BC₃²²⁺ as a square: a lower bound from the local energy, built term by term

An electron moves around these fixed nuclei, with positions (x, y, z) in bohr:
  1: charge 5 at (0.335, 0.335, 0)
  2: charge 6 at (−0.265, 0.335, 0)
  3: charge 6 at (−0.265, −0.265, 0)
  4: charge 6 at (0.335, −0.265, 0)
E is the ground-state energy. In atomic units, without the constant repulsion between the nuclei, H = −∇²/2 + V, where V is the sum over the nuclei of −(charge)/(distance from the nucleus). Write Δ for ∇².
A variational calculation with many Gaussians gives E ≈ −47.94 (computed). The task is to prove a lower bound without a basis set.

Terms that are alike share a coefficient, and are written as sums:
  Σ is over all the nuclei
  Σ_A is over nucleus 1
  Σ_B is over nuclei 2 and 4
  Σ_C is over nucleus 3
  Σ_K is over the pairs (1, 2) and (1, 4), 0.60 apart
  Σ_L is over the pairs (2, 3) and (4, 3), 0.60 apart
  Σ_M is over the pair (1, 3), 0.85 apart
  Σ_N is over the pair (2, 4), 0.85 apart
  Σ_T is over the triples (1, 2, 3) and (1, 4, 3)
  Σ_U is over the triple (1, 2, 4)
Inside a sum, a, b and d are the electron's distances from the first, second and third nucleus. So |∇a| = 1 and Δa = 2/a, and c = ∇a·∇b is the cosine of the angle between the directions to the two nuclei. Also r² = x² + y² + z².

The local energy of φ = exp(−S) is
  W = Hφ/φ = V + ΔS/2 − |∇S|²/2.
For any state ψ, integration by parts gives ⟨ψ|H − W|ψ⟩ = ∫|∇ψ − ψ∇φ/φ|²/2 ≥ 0, so E ≥ inf W (Barta's inequality). Here S must be finite inside the region. It may have cusps, but no kink across a surface, which would add a delta function to W. W is concave in the coefficients of S, so optimizing them is a convex problem with one constraint for each configuration, and only a few constraints are active. Adding a multiple of f to S changes W at the rate Δf/2 − ∇S·∇f. It can raise the best bound by at most its coefficient times the sum of these rates, weighted by the active constraints' Lagrange multipliers. Limits are for ε → 0⁺. Where W diverges, the constraint is that its leading coefficient is not negative, and the rates are those of that coefficient. The rates use the printed coefficients. Multipliers and optimized values are only computed. The multipliers add up to 1, apart from those where W diverges, and negligible ones are left out. “Proved” means that W ≥ the bound was verified for all configurations by interval arithmetic on boxes, with 1/r as a coordinate far away, and with each pole bounded through its coefficient. Proved bounds are rounded down, and the gaps and their percentages come from the bounds and E as printed.

Start with S = α Σ_A(a) + β Σ_B(a) + γ Σ_C(a), a product of orbitals on all the nuclei. W's poles at the nuclei must not be negative, so α ≥ 5, β ≥ 6 and γ ≥ 6. But far away all the ∇a are parallel, so |∇S|² tends to at least 529, and the best bound is only −529/2. S needs each cusp only near its own nucleus.

Each new term comes from a scan of simple ones, with additive constants sized from the variational calculation. Every candidate in turn is added, with all the coefficients roughly optimized, and one is picked by how close its bound comes to the computed E, with a penalty for a long formula. The other candidates shown are sampled afterwards, favouring those that gain, but leaving out any that beat it or nearly tie. Pairs of the candidates shown are tried too, though some may be skipped. A pair is kept only if it looks clearly better than those tried that include the term picked and have no tiny coefficient. The search also tries dropping a term that it added earlier, or changing any additive constant in it. These tries are reported only when they are adopted.

Round 1. About 290 candidates are tried for a term δf, including these:
  f = ln(0.5 Σ_A(exp(−3a)) + Σ_B(exp(−3a)) + Σ_C(exp(−3a))).
  f = Σ_B(√(0.05 + a²)), Δf = Σ_B(3/√(0.05 + a²) − a²/((0.05 + a²)√(0.05 + a²))).
  f = Σ_L((a − b)³), Δf = Σ_L(−6a²/b + 30a + 6b²/a − 30b − 12ac + 12bc).
  f = Σ_K(ln(0.2 + ab)), Δf = Σ_K(2a/(b(0.2 + ab)) + 2b/(a(0.2 + ab)) + 2c/(0.2 + ab) − a²/(0.2 + ab)² − b²/(0.2 + ab)² − 2abc/(0.2 + ab)²).
  f = Σ_B(√(0.2 + a²)), Δf = Σ_B(3/√(0.2 + a²) − a²/((0.2 + a²)√(0.2 + a²))).
  f = Σ_U(ln(a + b + d)).
With all the coefficients optimized again:
  f | best δ | bound
  ln(0.5 Σ_A(exp(−3a)) + Σ_B(exp(−3a)) + Σ_C(exp(−3a))) | −3.0 | −49.9
  Σ_B(√(0.05 + a²)) | −21 | −83.5
  Σ_L((a − b)³) | no gain (meaning under about 1% of what is left to gain)
  Σ_K(ln(0.2 + ab)) | 4.9 | −99.7
  Σ_B(√(0.2 + a²)) | −20 | −67.3
  Σ_U(ln(a + b + d)) | 2.3 | −206.6
Keep ln(0.5 Σ_A(exp(−3a)) + Σ_B(exp(−3a)) + Σ_C(exp(−3a))), so that S = α Σ_A(a) + β Σ_B(a) + γ Σ_C(a) + δ ln(0.5 Σ_A(exp(−3a)) + Σ_B(exp(−3a)) + Σ_C(exp(−3a))).
With δ = −2.97, γ = 0.05, β = −0.65 and α = 0.3, E ≥ −49.93 is proved, which leaves a gap of 2.0 to the computed E.
At the optimum, the active constraints are:
  (1) (−0.235, −0.235, 0.16), 0.17 from nucleus 3: multiplier 0.83
  (2) (−0.26, 0.33, 0.07), 0.070 from nucleus 2: multiplier 0.11
  (3) (0.39, 0.39, 0.04), 0.087 from nucleus 1: multiplier 0.06

Round 2. About 290 candidates are tried for a term ηf, including these:
  f = Σ_L((a − b)²), Δf = Σ_L(12 − 4a/b − 4b/a − 4c).
  f = Σ_A(1/(0.05 + a²)), Δf = Σ_A(8a²/(0.05 + a²)³ − 6/(0.05 + a²)²).
  f = Σ_M(ln(a + b)), Δf = Σ_M(2/(a(a + b)) + 2/(b(a + b)) − 2(1 + c)/(a + b)²).
  f = x²y²/(0.2 + r²)³, Δf = 2x²/(0.2 + r²)³ + 2y²/(0.2 + r²)³ − 66x²y²/(0.2 + r²)⁴ + 48r²x²y²/(0.2 + r²)⁵.
  f = x²y²/(0.02 + r²)³, Δf = 2x²/(0.02 + r²)³ + 2y²/(0.02 + r²)³ − 66x²y²/(0.02 + r²)⁴ + 48r²x²y²/(0.02 + r²)⁵.
With all the coefficients optimized again:
  f | rates at (1), (2), (3) | weighted sum | best η | bound
  Σ_L((a − b)²) | 2.7, −6.5, −1.2 | 1.5 | 0.29 | −49.71
  Σ_A(1/(0.05 + a²)) | 6.1, 12, −360 | −15 | −0.0025 | −49.88
  Σ_M(ln(a + b)) | −0.89, −0.23, −3.6 | −0.98 | −0.45 | −49.54
  x²y²/(0.2 + r²)³ | −1.5, −3.8, −4.9 | −2.0 | −0.48 | −49.19
  x²y²/(0.02 + r²)³ | −3.4, −15, 1.9 | −4.4 | no gain
Keep x²y²/(0.2 + r²)³, so that S = α Σ_A(a) + β Σ_B(a) + γ Σ_C(a) + δ ln(0.5 Σ_A(exp(−3a)) + Σ_B(exp(−3a)) + Σ_C(exp(−3a))) + ηx²y²/(0.2 + r²)³.
With η = −0.5, δ = −2.82, γ = −0.07, β = −0.37 and α = 0.35, E ≥ −49.26 is proved, which leaves a gap of 1.3.
At the optimum, the active constraints are:
  (1) (−0.161, −0.289, 0.162), 0.19 from nucleus 3: multiplier 0.98
  (2) (0.35, 0.35, 0), 0.021 from nucleus 1: multiplier 0.02
  (3) (ε − 0.265, 0.335, 0), on nucleus 2: εW → β − 2.26δ − 6 (to three digits), multiplier 0.6

Round 3. About 280 candidates are tried for a term ζf, including these:
  f = ln(Σ(exp(−5a))), for which, with m for the sum, ∇m = Σ((−5 exp(−5a))∇a), Δm = Σ((25 − 10/a) exp(−5a)) and Δf = Δm/m − |∇m|²/m².
  f = ln(Σ_A(exp(−6a)) + Σ_B(exp(−6a)) + 0.2 Σ_C(exp(−6a))).
  f = ln(Σ(1/(0.03 + a²))), for which, with m for the sum, ∇m = Σ((−2a/(0.03 + a²)²)∇a), Δm = Σ(8a²/(0.03 + a²)³ − 6/(0.03 + a²)²) and Δf = Δm/m − |∇m|²/m².
  f = Σ_T(1/(a + b + d)).
  f = Σ_M(ln(a + b)).
  f = Σ_N(ab/(a + b)), Δf = Σ_N(2a/(b(a + b)) + 2b/(a(a + b)) + 2c/(a + b) − 2a(2 + c)/(a + b)² − 2b(2 + c)/(a + b)² + 4ab(1 + c)/(a + b)³).
One more from the sample is left out, because its weighted sum of rates is unreliable.
With all the coefficients optimized again:
  f | rates at (1), (2), (3) | weighted sum | best ζ | bound
  ln(Σ(exp(−5a))) | 4.6, −180, −4.5 | −1.8 | −0.24 | −49.02
  ln(Σ_A(exp(−6a)) + Σ_B(exp(−6a)) + 0.2 Σ_C(exp(−6a))) | 10.3, −225, −5.78 | 2.1 | 0.12 | −48.92
  ln(Σ(1/(0.03 + a²))) | 6.2, −71, 0 | 4.7 | 0.014 | −49.15
  Σ_T(1/(a + b + d)) | 2.6, −22, −0.69 | 1.7 | 0.19 | −48.94
  Σ_M(ln(a + b)) | −1.4, 35, 0 | −0.67 | −0.41 | −48.89
  Σ_N(ab/(a + b)) | −0.38, −2.2, 1.0 | 0.18 | 0.72 | −49.09
Keep Σ_M(ln(a + b)), so that S = α Σ_A(a) + β Σ_B(a) + γ Σ_C(a) + δ ln(0.5 Σ_A(exp(−3a)) + Σ_B(exp(−3a)) + Σ_C(exp(−3a))) + ηx²y²/(0.2 + r²)³ + ζ Σ_M(ln(a + b)).
With ζ = −0.4, η = −0.44, δ = −2.83, γ = 0.3, β = −0.38 and α = 0.81, E ≥ −48.93 is proved, which leaves a gap of 0.99.

Round 4. About 280 candidates are tried for a term κf, including these:
  f = Σ_K(1/(0.2 + ab)), Δf = Σ_K(−2a/(b(0.2 + ab)²) − 2b/(a(0.2 + ab)²) − 2c/(0.2 + ab)² + 2a²/(0.2 + ab)³ + 2b²/(0.2 + ab)³ + 4abc/(0.2 + ab)³).
  f = ln(0.2 Σ_A(exp(−8a)) + Σ_B(exp(−8a)) + Σ_C(exp(−8a))).
  f = Σ_B(√(0.05 + a²)).
  f = Σ_N(ab/(0.1 + a + b)), Δf = Σ_N(2a/(b(0.1 + a + b)) + 2b/(a(0.1 + a + b)) + 2c/(0.1 + a + b) − 2a(2 + c)/(0.1 + a + b)² − 2b(2 + c)/(0.1 + a + b)² + 4ab(1 + c)/(0.1 + a + b)³).
  f = ln(Σ_A(exp(−12a)) + Σ_B(exp(−12a)) + 0.03 Σ_C(exp(−12a))).
With all the coefficients optimized again:
  f | best κ | bound
  Σ_K(1/(0.2 + ab)) | −0.0044 | −48.80
  ln(0.2 Σ_A(exp(−8a)) + Σ_B(exp(−8a)) + Σ_C(exp(−8a))) | −0.029 | −48.84
  Σ_B(√(0.05 + a²)) | −0.18 | −48.86
  Σ_N(ab/(0.1 + a + b)) | 0.37 | −48.88
  ln(Σ_A(exp(−12a)) + Σ_B(exp(−12a)) + 0.03 Σ_C(exp(−12a))) | 0.019 | −48.69
Keep ln(Σ_A(exp(−12a)) + Σ_B(exp(−12a)) + 0.03 Σ_C(exp(−12a))), so that S = α Σ_A(a) + β Σ_B(a) + γ Σ_C(a) + δ ln(0.5 Σ_A(exp(−3a)) + Σ_B(exp(−3a)) + Σ_C(exp(−3a))) + ηx²y²/(0.2 + r²)³ + ζ Σ_M(ln(a + b)) + κ ln(Σ_A(exp(−12a)) + Σ_B(exp(−12a)) + 0.03 Σ_C(exp(−12a))).
With κ = 0.02, ζ = −0.4, η = −0.44, δ = −2.97, γ = 0.25, β = −0.45 and α = 0.813, E ≥ −48.71 is proved, which leaves a gap of 0.77.

So far, S = 0.813 Σ_A(a) − 0.45 Σ_B(a) + 0.25 Σ_C(a) − 2.97 ln(0.5 Σ_A(exp(−3a)) + Σ_B(exp(−3a)) + Σ_C(exp(−3a))) − 0.44x²y²/(0.2 + r²)³ − 0.4 Σ_M(ln(a + b)) + 0.02 ln(Σ_A(exp(−12a)) + Σ_B(exp(−12a)) + 0.03 Σ_C(exp(−12a)))
gives E ≥ −48.71. The gap is 1.6% of the binding energy, −E.

The search went further. Those steps are left out, as each gained little or was not proved, but they did lead to a better bound. The best one proved is E ≥ −48.62, which leaves a gap of 0.68, and comes from
  S = 0.79 Σ_A(a) − 0.42 Σ_B(a) + 0.31 Σ_C(a) − 2.95 ln(0.5 Σ_A(exp(−3a)) + Σ_B(exp(−3a)) + Σ_C(exp(−3a))) − 0.5x²y²/(0.2 + r²)³ − 0.4 Σ_M(ln(a + b)) + 0.014 ln(Σ_A(exp(−12a)) + Σ_B(exp(−12a)) + 0.03 Σ_C(exp(−12a))) + 0.02 ln(Σ(1/(0.03 + a²))).